Counting the bound states of a Morse-like well

(a) A particle on the line has H = −d²/dx² + V with V = (1/2)e^(−4x) + 2e^(−2x) − 4e^(−x) (ħ²/2m = 1). How many levels E₀ < E₁ < … lie below the continuum? Also enclose the highest of them.
(b) As in (a), with V = 2e^(−4x) + 2e^(−2x) − 4e^(−x).
(c) As in (a), with V = 9e^(−4x) + 2e^(−2x) − 4e^(−x).

Bounds are rounded outwards (lower ones down, upper ones up). Gaps and percentages come from the rounded numbers as printed.

(a) Put y = e^(−x) > 0, so that y′ = −y and V = y⁴/2 + 2y² − 4y. The continuum starts at 0, which is also the min–max value of any level that doesn't exist.

The Morse potential V₀ = 4y² − 6y has levels eₙ = −(1 − n)² for n < 1, and a continuum from 0. Since
  V − V₀ = y⁴/2 − 2y² + 2y = (1/2)y²(y − 1)² + y(y − 5/4)² + 7y/16 ≥ 0
min–max gives E₁ ≥ 0. So there is at most one level.

Take ψ = φ = y^(5/6) e^(−2y), so that ψ′/φ = 2y − 5/6. Averaging over the normalized φ², ⟨yⁿ⁺¹⟩/⟨yⁿ⟩ = (3n + 5)/12, so ⟨y⟩ = 5/12, ⟨y²⟩ = 5/18 and ⟨y⁴⟩ = 385/1296. Then
  kinetic = ⟨4y² − 10y/3 + 25/36⟩ = 10/9 − 25/18 + 25/36 = 5/12
  potential = ⟨y⁴/2 + 2y² − 4y⟩ = 385/2592 + 5/9 − 5/3 = −2495/2592
and E₀ ≤ 5/12 − 2495/2592 = −1415/2592 < −0.5459. That is below 0, so the count is exactly one.

For real W(x), integrating ‖ψ′ + Wψ‖² by parts gives H = A†A + U, with A = d/dx + W and U = V + W′ − W². As A†A ≥ 0, E₀ ≥ inf U, and a number lies under U if the difference can be written with no negative term. With W = by + a, U = y⁴/2 + (2 − b²)y² − (2ab + b + 4)y − a², and inf U is largest near a = 0.811 and b = −1.70. For W = 4/5 − 17y/10,
  W′ = 17y/10 and W² = 289y²/100 − 68y/25 + 16/25
  U = y⁴/2 − 89y²/100 + 21y/50 − 16/25
  U + 17/25 = y⁴/2 − 89y²/100 + 21y/50 + 1/25 = (y − 4/5)²(y²/2 + 4y/5 + 1/16) + 3y²/400 + y/125 ≥ 0
so E₀ ≥ −17/25 = −0.68.

So −0.6800 ≤ E₀ ≤ −0.5459, a gap of 24% of its binding energy. Numerically (uncertified) E₀ ≈ −0.55192. On the same scale the lower bound misses it by 23%, and the upper by 1.1%.

(b) Put y = e^(−x) > 0, so that y′ = −y and V = 2y⁴ + 2y² − 4y.

The Morse potential V₀ = 4y² − 6y has levels eₙ = −(1 − n)² for n < 1, and a continuum from 0. Since
  V − V₀ = 2y⁴ − 2y² + 2y = y(y − 2/3)²(2y + 8/3) + 2y²/3 + 22y/27 ≥ 0
min–max gives E₁ ≥ 0. So there is at most one level.

Take ψ = φ = y^(2/3) e^(−8y/3), so that ψ′/φ = 8y/3 − 2/3. Averaging over the normalized φ², ⟨yⁿ⁺¹⟩/⟨yⁿ⟩ = (3n + 4)/16, so ⟨y⟩ = 1/4, ⟨y²⟩ = 7/64 and ⟨y⁴⟩ = 455/8192. Then
  kinetic = ⟨64y²/9 − 32y/9 + 4/9⟩ = 7/9 − 8/9 + 4/9 = 1/3
  potential = ⟨2y⁴ + 2y² − 4y⟩ = 455/4096 + 7/32 − 1 = −2745/4096
and E₀ ≤ 1/3 − 2745/4096 = −4139/12288 < −0.3368. That is below 0, so the count is exactly one.

With W = ky² + by + a, U = (2 − k²)y⁴ − 2bky³ + (−2ak − b² − 2k + 2)y² − (2ab + b + 4)y − a², and inf U is largest near a = 0.580, b = −1.68 and k = −0.791. For W = −4y²/5 − 42y/25 + 29/50,
  W′ = 8y²/5 + 42y/25 and W² = 16y⁴/25 + 336y³/125 + 1184y²/625 − 1218y/625 + 841/2500
  U = 34y⁴/25 − 336y³/125 + 1066y²/625 − 232y/625 − 841/2500
  U + 29/80 = (y − 1/6)²[(34/25)(y − 419/510)² + 13/5355] + (4/1575)(y − 11/24)² ≥ 0
so E₀ ≥ −29/80 = −0.3625.

So −0.3625 ≤ E₀ ≤ −0.3368, a gap of 7.3% of its binding energy. Numerically (uncertified) E₀ ≈ −0.34983. On the same scale the lower bound misses it by 3.6%, and the upper by 3.7%.

(c) Put y = e^(−x) > 0, so that y′ = −y and V = 9y⁴ + 2y² − 4y.

The Morse potential V₀ = 16y² − 12y has levels eₙ = −(1 − n)² for n < 1, and a continuum from 0. Since
  V − V₀ = 9y⁴ − 14y² + 8y = 9y²(y − 2/3)² + 12y(y − 3/4)² + 5y/4 ≥ 0
min–max gives E₁ ≥ 0. So there is at most one level.

Take ψ = φ = √y·e^(−7y/2), so that ψ′/φ = 7y/2 − 1/2. Averaging over the normalized φ², ⟨yⁿ⁺¹⟩/⟨yⁿ⟩ = (n + 1)/7, so ⟨y⟩ = 1/7, ⟨y²⟩ = 2/49 and ⟨y⁴⟩ = 24/2401. Then
  kinetic = ⟨49y²/4 − 7y/2 + 1/4⟩ = 1/2 − 1/2 + 1/4 = 1/4
  potential = ⟨9y⁴ + 2y² − 4y⟩ = 216/2401 + 4/49 − 4/7 = −960/2401
and E₀ ≤ 1/4 − 960/2401 = −1439/9604 < −0.1498. That is below 0, so the count is exactly one.

With W = ky² + by + a, U = (9 − k²)y⁴ − 2bky³ + (−2ak − b² − 2k + 2)y² − (2ab + b + 4)y − a², and inf U is largest near a = 0.396, b = −2.04 and k = −1.78. For W = −9y²/5 − 61y/30 + 2/5,
  W′ = 18y²/5 + 61y/30 and W² = 81y⁴/25 + 183y³/25 + 97y²/36 − 122y/75 + 4/25
  U = 144y⁴/25 − 183y³/25 + 523y²/180 − 17y/50 − 4/25
  U + 69/400 = (y − 1/12)²[(144/25)(y − 53/96)² + 71/1600] + y²/180 + y/240 ≥ 0
so E₀ ≥ −69/400 = −0.1725.

So −0.1725 ≤ E₀ ≤ −0.1498, a gap of 14% of its binding energy. Numerically (uncertified) E₀ ≈ −0.15985. On the same scale the lower bound misses it by 7.9%, and the upper by 6.3%.